Squares of spin sums for a Heisenberg magnet on a graph of six sites and seven bonds

Site i has spin sᵢ and spin vector Sᵢ (ħ = 1). Enclose the lowest eigenvalue E₀ of
  (a) H = S₁·S₂ + S₁·S₃ + S₂·S₄ + S₃·S₅ + S₄·S₅ + S₄·S₆ + S₅·S₆, with all spins 7/2
  (b) H = S₁·S₂ + S₁·S₃ + S₂·S₄ + S₃·S₅ + S₄·S₅ + S₄·S₆ + S₅·S₆, with all spins 3/2

(a) Each Sᵢ² is a number, so any diagonal may be added to the matrix of couplings. The diagonal (3/2, 2, 2, 3/2, 3/2, 2) makes it positive semidefinite:
  2H + (3/2)S₁² + 2S₂² + 2S₃² + (3/2)S₄² + (3/2)S₅² + 2S₆² = (1/2)(S₁ + 2S₂ + S₄)² + (1/4)(2S₁ + 2S₃ − S₄)² + (1/4)(2S₃ + S₄ + 2S₅)² + (1/2)(S₄ + S₅ + 2S₆)².
So E₀ ≥ −[(3/2)·(63/4) + 2·(63/4) + 2·(63/4) + (3/2)·(63/4) + (3/2)·(63/4) + 2·(63/4)]/2 = −1323/16 = −82.6875. Not every square can vanish:
  (S₁ + 2S₂ + S₄)² ≥ 7. With A = S₁ + S₄ and B = S₂ it equals 2(A + B)² − A² + 2B², which is least when A + B, A and B have the spins 5/2, 6 and 7/2.
  (2S₁ + 2S₃ − S₄)² ≥ 39/4. With A = S₁ + S₃ and B = S₄ it equals −2(A + B)² + 6A² + 3B², which is least when the spins are 9/2, 1 and 7/2.
  (2S₃ + S₄ + 2S₅)² ≥ 15/4. With A = S₃ + S₅ and B = S₄ it equals 2(A + B)² + 2A² − B², which is least when the spins are 3/2, 2 and 7/2.
  (S₄ + S₅ + 2S₆)² ≥ 7. With A = S₄ + S₅ and B = S₆ it equals 2(A + B)² − A² + 2B², which is least when the spins are 5/2, 6 and 7/2.
This adds [(1/2)·7 + (1/4)·(39/4) + (1/4)·(15/4) + (1/2)·7]/2, and E₀ ≥ −155/2 = −77.5.

For an upper bound, take coherent spins in a plane, with sites 1 to 6 at 0°, 180°, 180°, 0°, 0°, 180°. Each bond gives its coupling times sᵢsⱼ times a cosine. Leaving out any zeros, ⟨H⟩ = (49/4)·(−1) + (49/4)·(−1) + (49/4)·(−1) + (49/4)·(−1) + 49/4 + (49/4)·(−1) + (49/4)·(−1) = −245/4 = −61.25. For classical vectors of lengths sᵢ the same identity gives H ≥ −1029/16, so no product state is more than 5.0% deeper.

To do better, take the state with
  S₂ + S₃ + S₆ (spin 21/2) and S₁ + S₄ + S₅ (spin 21/2) coupled to spin 0, with scalar product −483/4
In a group of sites at its largest spin p, Sᵢ acts as sᵢ/p times the group's spin, and an inner bond gives sᵢsⱼ. This gives ⟨H⟩ = −161/12 − 161/12 − 161/12 − 161/12 + 49/4 − 161/12 − 161/12 = −273/4 = −68.25.

Hence −77.5 ≤ E₀ ≤ −68.25, a gap of 14% of the trial energy's depth below the spectrum's mean (at 0).

(b) The diagonal (3/2, 2, 2, 3/2, 3/2, 2) makes the couplings positive semidefinite:
  2H + (3/2)S₁² + 2S₂² + 2S₃² + (3/2)S₄² + (3/2)S₅² + 2S₆² = (1/2)(S₁ + 2S₂ + S₄)² + (1/4)(2S₁ + 2S₃ − S₄)² + (1/4)(2S₃ + S₄ + 2S₅)² + (1/2)(S₄ + S₅ + 2S₆)².
So E₀ ≥ −[(3/2)·(15/4) + 2·(15/4) + 2·(15/4) + (3/2)·(15/4) + (3/2)·(15/4) + 2·(15/4)]/2 = −315/16 = −19.6875. Also
  (S₁ + 2S₂ + S₄)² ≥ 3. With A = S₁ + S₄ and B = S₂ it equals 2(A + B)² − A² + 2B², which is least when the spins are 1/2, 2 and 3/2.
  (2S₁ + 2S₃ − S₄)² ≥ 15/4. With A = S₁ + S₃ and B = S₄ it equals −2(A + B)² + 6A² + 3B², which is least when the spins are 3/2, 0 and 3/2.
  (2S₃ + S₄ + 2S₅)² ≥ 7/4. With A = S₃ + S₅ and B = S₄ it equals 2(A + B)² + 2A² − B², which is least when the spins are 1/2, 1 and 3/2.
  (S₄ + S₅ + 2S₆)² ≥ 3. With A = S₄ + S₅ and B = S₆ it equals 2(A + B)² − A² + 2B², which is least when the spins are 1/2, 2 and 3/2.
This adds [(1/2)·3 + (1/4)·(15/4) + (1/4)·(7/4) + (1/2)·3]/2, and E₀ ≥ −35/2 = −17.5.

For an upper bound, take coherent spins in a plane, with sites 1 to 6 at 0°, 180°, 180°, 0°, 0°, 180°. Then ⟨H⟩ = (9/4)·(−1) + (9/4)·(−1) + (9/4)·(−1) + (9/4)·(−1) + 9/4 + (9/4)·(−1) + (9/4)·(−1) = −45/4 = −11.25. For classical vectors the same identity gives H ≥ −189/16, so no product state is more than 5.0% deeper.

To do better, take the state with
  S₁ + S₄ + S₅ (spin 9/2) and S₂ + S₃ + S₆ (spin 9/2) coupled to spin 0, with scalar product −99/4
This gives ⟨H⟩ = −11/4 − 11/4 − 11/4 − 11/4 + 9/4 − 11/4 − 11/4 = −57/4 = −14.25.

Hence −17.5 ≤ E₀ ≤ −14.25, a gap of 23% of the trial energy's depth below the spectrum's mean (at 0). Numerically (uncertified) E₀ ≈ −15.5647, so the lower bound has 60% of the slack.